Sharing the kinetic energy among the terms of the potential −0.25/√r + 0.25√r + r²

In the continuum in three dimensions, H = −∇² + V(r) (ħ = 1, mass ½), with V(r) = −0.25/√r + 0.25√r + r². Bound the lowest level E for ℓ = 1, ℓ = 3 and ℓ = 5 by splitting H into three one-term problems. Errors, in brackets, are relative to the kinetic energy.

Bounds are rounded outwards (lower ones down, upper ones up), and the scaled levels ε are rounded down. Errors come from the printed numbers.

Give each term a share x of T = −∇². The lowest level of a sum is at least the sum of the lowest levels, which by scaling are 0.25^(4/3) ε/x^(1/3) for −0.25/√r, 0.25^(4/5) x^(1/5) ε for 0.25√r and √x ε for r². Each ε is the level for coefficients of unit size. It depends on λ, where the centrifugal term is (λ² − ¼)/r². For r², ε = 2 + 2λ. Validated node counts bound ε from below in the other cases. The best shares make ⟨T⟩ equal in the pieces' own ground states. Next, λ²/r² can have its own shares y, so that a piece's kinetic part is proportional to x(−d²/dr² − 1/(4r²)) + yλ²/r², and its own λ is λ√(y/x). The best y make the pieces agree on ⟨1/r²⟩ too. Moments are uncertified, as is a piece's slack, which is its energy in the true state minus its lowest level. Errors are measured from the middle of the true level's interval.

For ℓ = 1, λ = 1.5, and the true level has 5.087596 < E < 5.087597, ⟨T⟩ ≈ 2.57 and ⟨1/r²⟩ ≈ 0.688. With ε = −0.286611, 2.30049 and 5, equal shares give −0.065 + 0.609 + 2.887, or E ≥ 3.43 (64%), and ⟨T⟩ ≈ 0.0651, 0.366 and 4.33. Shares 0.0212, 0.0292 and 0.9496 give −0.16309 + 0.37433 + 4.87237, or E ≥ 5.0836 (0.16%), with ⟨T⟩ ≈ 2.56, 2.56 and 2.57, and ⟨1/r²⟩ ≈ 0.806, 0.742 and 0.684. With both kinds of share:
term | x | y | own λ | ε | level | ⟨1/r²⟩
−0.25/√r | 0.011 | 0.0275 | 2.3717 | −0.227798 | −0.1613141 | 0.689
0.25√r | 0.022 | 0.0338 | 1.8593 | 2.4378 | 0.3748302 | 0.689
r² | 0.967 | 0.9387 | 1.4779 | 4.95577 | 4.8733138 | 0.688
This sums to E ≥ 5.08682 (0.030%), so y removes 81% of the error. The radial function r exp(−½(r/b)²) has ⟨H⟩ ≈ 2.5/b² − 0.213076/√b + 0.3024732√b + 2.5b². At b = 0.987 that is 2.566290 − 0.214475 + 0.300501 + 2.435423, so E ≤ 5.08774 (0.0056%).

For ℓ = 3, λ = 3.5, and the true level has 9.1773802 < E < 9.1773803, ⟨T⟩ ≈ 4.57 and ⟨1/r²⟩ ≈ 0.290. With ε = −0.184006, 2.95445 and 9, equal shares give −0.042 + 0.782 + 5.196, or E ≥ 5.93 (71%), and ⟨T⟩ ≈ 0.0418, 0.469 and 7.79. Shares 0.00986, 0.0194 and 0.97074 give −0.13514 + 0.44298 + 8.86735, or E ≥ 9.1751 (0.050%), with ⟨T⟩ ≈ 4.57, 4.57 and 4.57, and ⟨1/r²⟩ ≈ 0.317, 0.304 and 0.290. With both kinds of share:
term | x | y | own λ | ε | level | ⟨1/r²⟩
−0.25/√r | 0.0044 | 0.0113 | 5.6089 | −0.139655 | −0.134223 | 0.291
0.25√r | 0.014 | 0.0211 | 4.2968 | 3.16246 | 0.444225 | 0.290
r² | 0.9816 | 0.9676 | 3.4750 | 8.9499 | 8.867179 | 0.290
This sums to E ≥ 9.17718 (0.0044%), so y removes 91% of the error. The radial function r³ exp(−½(r/b)²) has ⟨H⟩ ≈ 4.5/b² − 0.1780708/√b + 0.3564863√b + 4.5b². At b = 0.993 that is 4.5636677 − 0.1786973 + 0.3552364 + 4.4372205, so E ≤ 9.177428 (0.0010%).

For ℓ = 5, λ = 5.5, and the true level has 13.2321029 < E < 13.2321030, ⟨T⟩ ≈ 6.57 and ⟨1/r²⟩ ≈ 0.184. With ε = −0.141309, 3.44244 and 13, equal shares give −0.032 + 0.912 + 7.506, or E ≥ 8.38 (74%), and ⟨T⟩ ≈ 0.0321, 0.547 and 11.3. Shares 0.00616, 0.0149 and 0.97894 give −0.121403 + 0.489616 + 12.862382, or E ≥ 13.2305 (0.024%), with ⟨T⟩ ≈ 6.57, 6.57 and 6.57, and ⟨1/r²⟩ ≈ 0.195, 0.190 and 0.184. With both kinds of share:
term | x | y | own λ | ε | level | ⟨1/r²⟩
−0.25/√r | 0.0026 | 0.00677 | 8.8750 | −0.105418 | −0.120738 | 0.184
0.25√r | 0.01 | 0.0158 | 6.9134 | 3.73296 | 0.490236 | 0.184
r² | 0.9874 | 0.97743 | 5.4722 | 12.9443 | 12.862492 | 0.184
This sums to E ≥ 13.23199 (0.0017%), so y removes 93% of the error. The radial function r⁵ exp(−½(r/b)²) has ⟨H⟩ ≈ 6.5/b² − 0.16053353/√b + 0.3933952√b + 6.5b². At b = 0.995 that is 6.5654908 − 0.1609364 + 0.3924105 + 6.4351625, so E ≤ 13.232128 (0.00038%).